Critical couplings of the tail 1/r³ − 1/r⁴ outside a hard core in two dimensions, from Birman–Schwinger traces

In the continuum in two dimensions, H = −∇² − g v(r) (ħ = 1, mass ½), with v(r) = 1/r³ − 1/r⁴ outside a hard core at r = 1, where the wavefunction vanishes. Bound states with |m| = 1 appear at couplings g₁ < g₂ < …. Bound the first two from the sums Tₙ = Σⱼ gⱼ⁻ⁿ, then repeat for |m| = 2 and for |m| = 3.

Bounds are rounded outwards (lower ones down, upper ones up). Percentages come from the printed numbers.

At zero energy the decaying radial function is f/r, with f″ − f′/r = −g v f and f(∞) = 1. It fits the core when the Jost function D(g) = f(1) vanishes. In f = Σ(−g)ⁿfₙ, with f₀ = 1, the step from v fₙ to fₙ₊₁ turns r^(−p) into r^(2−p)/((p − 2)p). With D = Σ(−g)ⁿdₙ:

v f₀ = 1/r³ − 1/r⁴
f₁ = 1/(3r) − 1/(8r²)
d₁ = 1/3 − 1/8 = 5/24 ≈ 0.2083333
v f₁ = 1/(3r⁴) − 11/(24r⁵) + 1/(8r⁶)
f₂ = 1/(24r²) − 11/(360r³) + 1/(192r⁴)
d₂ = 1/24 − 11/360 + 1/192 = 47/2880 ≈ 0.01631944
v f₂ = 1/(24r⁵) − 13/(180r⁶) + 103/(2880r⁷) − 1/(192r⁸)
f₃ = 1/(360r³) − 13/(4320r⁴) + 103/(100800r⁵) − 1/(9216r⁶)
d₃ = 1/360 − 13/4320 + 103/100800 − 1/9216 = 3299/4838400 ≈ 0.0006818370
d₄ = 1157/65028096, d₅ ≈ 3.180790×10⁻⁷, d₆ ≈ 4.142540×10⁻⁹

Decimals are shown rounded, and later steps use unrounded values. D is the determinant Π(1 − g/gⱼ) of a positive kernel, so T₁ = d₁, T₂ = d₁T₁ − 2d₂, and so on by Newton's identities:

T₂ = 25/576 − 47/1440 = 31/2880 ≈ 0.01076389
T₃ = 31/13824 − 47/13824 + 3299/1612800 = 4297/4838400 ≈ 0.0008881035
T₄ = 4297/23224320 − 1457/8294400 + 3299/23224320 − 1157/16257024 = 8153/101606400 ≈ 0.00008024101
T₅ ≈ 7.446402×10⁻⁶, T₆ ≈ 6.972837×10⁻⁷

Positivity means Tₙ^(−1/n) < g₁ < Tₙ₋₁/Tₙ. By Bonferroni's inequalities, the first zero of D cut off at order n is a lower bound for odd n and an upper one for even n. A validated node count gives 10.62472 < g₁ < 10.62473, and brackets give each printed bound's relative error, from the middle of that interval.

n | Tₙ^(−1/n) | Tₙ₋₁/Tₙ | zero at order n
1 | 4.8 (55%) | none | 4.8 (55%)
2 | 9.63 (9.4%) | 19.4 (83%) | none
3 | 10.40 (2.1%) | 12.2 (15%) | 8.3 (22%)
4 | 10.565 (0.56%) | 11.07 (4.2%) | none
5 | 10.607 (0.17%) | 10.78 (1.5%) | 10.43 (1.8%)
6 | 10.6193 (0.051%) | 10.680 (0.52%) | 10.649 (0.23%)

Four traces also define a 2×2 Ritz problem, (T₁ − gT₂)(T₃ − gT₄) = (T₂ − gT₃)², or g² − 95.46108g + 922.4140 = 0. Its roots G₁ ≈ 10.90948 and G₂ ≈ 84.552 give g₁ ≤ 10.91, 1.6 times closer than T₃/T₄, and g₂ ≤ 84.6. Taking G₂⁻⁴ ≈ 1.96×10⁻⁸ out of T₄ raises that trace's bound from 10.56576 to g₁ ≥ 10.56640, which removes 1.1% of its error. Taking G₁⁻² ≈ 0.0084022 out of T₂ gives g₂ ≥ 20.5, which is 27% below the node count's g₂ ≈ 28.028.

For |m| = 2, the divisor is (p − 2)(p + 2):
v f₀ = 1/r³ − 1/r⁴
f₁ = 1/(5r) − 1/(12r²)
d₁ = 1/5 − 1/12 = 7/60 ≈ 0.1166667
v f₁ = 1/(5r⁴) − 17/(60r⁵) + 1/(12r⁶)
f₂ = 1/(60r²) − 17/(1260r³) + 1/(384r⁴)
d₂ = 1/60 − 17/1260 + 1/384 = 233/40320 ≈ 0.005778770
v f₂ = 1/(60r⁵) − 19/(630r⁶) + 649/(40320r⁷) − 1/(384r⁸)
f₃ = 1/(1260r³) − 19/(20160r⁴) + 649/(1814400r⁵) − 1/(23040r⁶)
d₃ = 1/1260 − 19/20160 + 649/1814400 − 1/23040 = 1201/7257600 ≈ 0.0001654817
d₄ ≈ 3.133642×10⁻⁶
T₂ = 49/3600 − 233/20160 = 23/11200 ≈ 0.002053571
T₃ = 23/96000 − 233/345600 + 1201/2419200 = 187/3024000 ≈ 0.00006183862
T₄ = 187/25920000 − 5359/451584000 + 1201/62208000 − 840571/67060224000 ≈ 2.119019×10⁻⁶
Then g² − 227.9040g + 5681.731 = 0, so 26.21 ≤ g₁ ≤ 28.5 and, from T₃, 37.7 ≤ g₂ ≤ 200.

For |m| = 3, the divisor is (p − 2)(p + 4):
v f₀ = 1/r³ − 1/r⁴
f₁ = 1/(7r) − 1/(16r²)
d₁ = 1/7 − 1/16 = 9/112 ≈ 0.08035714
v f₁ = 1/(7r⁴) − 23/(112r⁵) + 1/(16r⁶)
f₂ = 1/(112r²) − 23/(3024r³) + 1/(640r⁴)
d₂ = 1/112 − 23/3024 + 1/640 = 349/120960 ≈ 0.002885251
v f₂ = 1/(112r⁵) − 25/(1512r⁶) + 1109/(120960r⁷) − 1/(640r⁸)
f₃ = 1/(3024r³) − 5/(12096r⁴) + 1109/(6652800r⁵) − 1/(46080r⁶)
d₃ = 1/3024 − 5/12096 + 1109/6652800 − 1/46080 = 3317/53222400 ≈ 0.00006232338
d₄ ≈ 9.188512×10⁻⁷
T₂ = 81/12544 − 349/60480 = 1163/1693440 ≈ 0.0006867678
T₃ = 1163/21073920 − 349/1505280 + 3317/17740800 = 35837/3477196800 ≈ 0.00001030629
T₄ ≈ 8.2818405×10⁻⁷ − 1.98149760×10⁻⁶ + 5.00812896×10⁻⁶ − 3.67540469×10⁻⁶ ≈ 1.794107×10⁻⁷
Then g² − 431.8557g + 20980.14 = 0, so 48.5 ≤ g₁ ≤ 55.8 and, from T₃, 60.3 ≤ g₂ ≤ 377.

In these two cases node counts give g₁ ≈ 26.724 and 50.507, and g₂ ≈ 52.225 and 84.014, so g₂/g₁ goes from 2.64 to 1.95 and 1.66. Bargmann's 1/T₁ now falls short of g₁ by 68% and 75%, and T₂^(−1/2) by 17% and 24%. These intervals don't order the second |m| = 1 level and the first |m| = 3 level, which the node count puts at g ≈ 28.028 and 50.507.